Bosons with frustrated hopping on the zigzag chain at filling 1

Each site of the infinite zigzag chain (short bonds join i to i + 1, and long bonds i to i + 2) holds any number of bosons, n = b†b. A site has 2 short bonds and 2 long bonds.
H = Σ_short K_ij + ¼ Σ_long K_ij + Σ u_i, with K_ij = b_i†b_j + h.c. and u = 10n(n − 1).
Bound e, the lowest energy per site at mean density ⟨n⟩ = 1.

Bounds and percentage ranges are rounded outwards (lower ends down, upper ends up). Gaps and other percentages come from the printed numbers.

Anderson's bound writes H as a sum of overlapping cluster Hamiltonians h, each at least its lowest level. A chemical potential handles the density: replacing u by v = u − 1.4n shifts e by −1.4. Each h conserves N = Σ n, so small N can be diagonalized (levels at or near the minimum are rounded down, to certified floors). For the tail of large N, h is bounded by a sum of one-site floors, since ±K_ij ≤ n_i + n_j.
A short bond has h = K₁₂ + 0.4(v₁ + v₂). On |0, 2⟩, |1, 1⟩, |2, 0⟩ it is [6.88, √2, 0; √2, −1.12, √2; 0, √2, 6.88]. For N = 0…2 the lowest levels are 0, −1.56, −1.59214. For whole n the floor is 4n² − 5.56n ≥ 5n − 6.56 on each end, so h ≥ 5N − 13.12, which is at least 1.88 from N = 3 on.
A long bond has 1/4 times the h of a short bond.
So e ≥ 1.4 − 1.59214 − 0.39804 ≥ −0.5902.

Trial states bound e from above. The best Gutzwiller product of one-site states that was found has n = 1. On-site energy 0 and hopping 0 give e ≤ 0.0000. Products of clusters of 2 sites, holding 1/2 of the short bonds, give −0.0990. Matrix-product states of bond dimension 2, 4, 8 and 12 give −0.0994, −0.1909, −0.1911 and −0.1913.

In the table, a cluster's bonds first have equal weights within a class, each with its share of its ends. Then each u, n and bond gets its own weight. The chemical potential is optimized for every entry. Sectors up to the listed N are certified one by one. A star is all the bonds at one site. A star's rim is the bonds among its tips. An asterisk means that the tail's floor is reached, so a higher N could do better. Gaps from the reweighted bounds to −0.1913 are relative to T = 0.363, the size of the hopping energy in the matrix-product state.
clusters | sites | N ≤ | states in the largest sector | e ≥ (equal) | e ≥ (reweighted) | gap | seconds
bonds | 2, 2 | 24 | 25 | −0.5902 | −0.5902 | 110% | 0.2
pairs of adjacent bonds of one class | 3, 3 | 6 | 28 | −0.4145 | −0.3638 | 48% | 0.2
triangles | 3 | 6 | 28 | −0.2804 | −0.2566 | 18% | 0.09
two triangles on one bond | 4 | 8 | 165 | −0.2413 | −0.2066 | 4.2% | 0.3
stars | 5 | 14 | 3060 | −0.3134 | −0.2581 | 18% | 20
stars with their rims | 5 | 14 | 3060 | −0.2284 | −0.1945* | 0.88% | 18
6 consecutive sites | 6 | 11 | 4368 | −0.2211 | −0.2038* | 3.4% | 34

For the stars with their rims, leaving the weights of n, of u or of the bonds unoptimized gives −0.2118, −0.2212 or −0.2084. With all weights free, also making equivalent sites agree on every P(n) up to n = 4 gives −0.1937. Thus −0.1937 ≤ e ≤ −0.1913, and the Gutzwiller bound is too high by 52% to 54% of T.

With the hopping scaled by s, using reweighted stars with their rims (the Gutzwiller bound stays at 0):
s | e ≥
1/4 | −0.0131
1/2 | −0.0509
3/4 | −0.1120 (limited by the tail)
5/4 | −0.2968 (limited by the tail)
3/2 | −0.4176 (limited by the tail)
2 | −0.7087 (limited by the tail)
As e is concave in s, the true hopping energy at s = 1 is at least (−0.2968 + 0.1913)/0.25 = −0.422 and at most (−0.1913 + 0.112)/0.25 = −0.3172.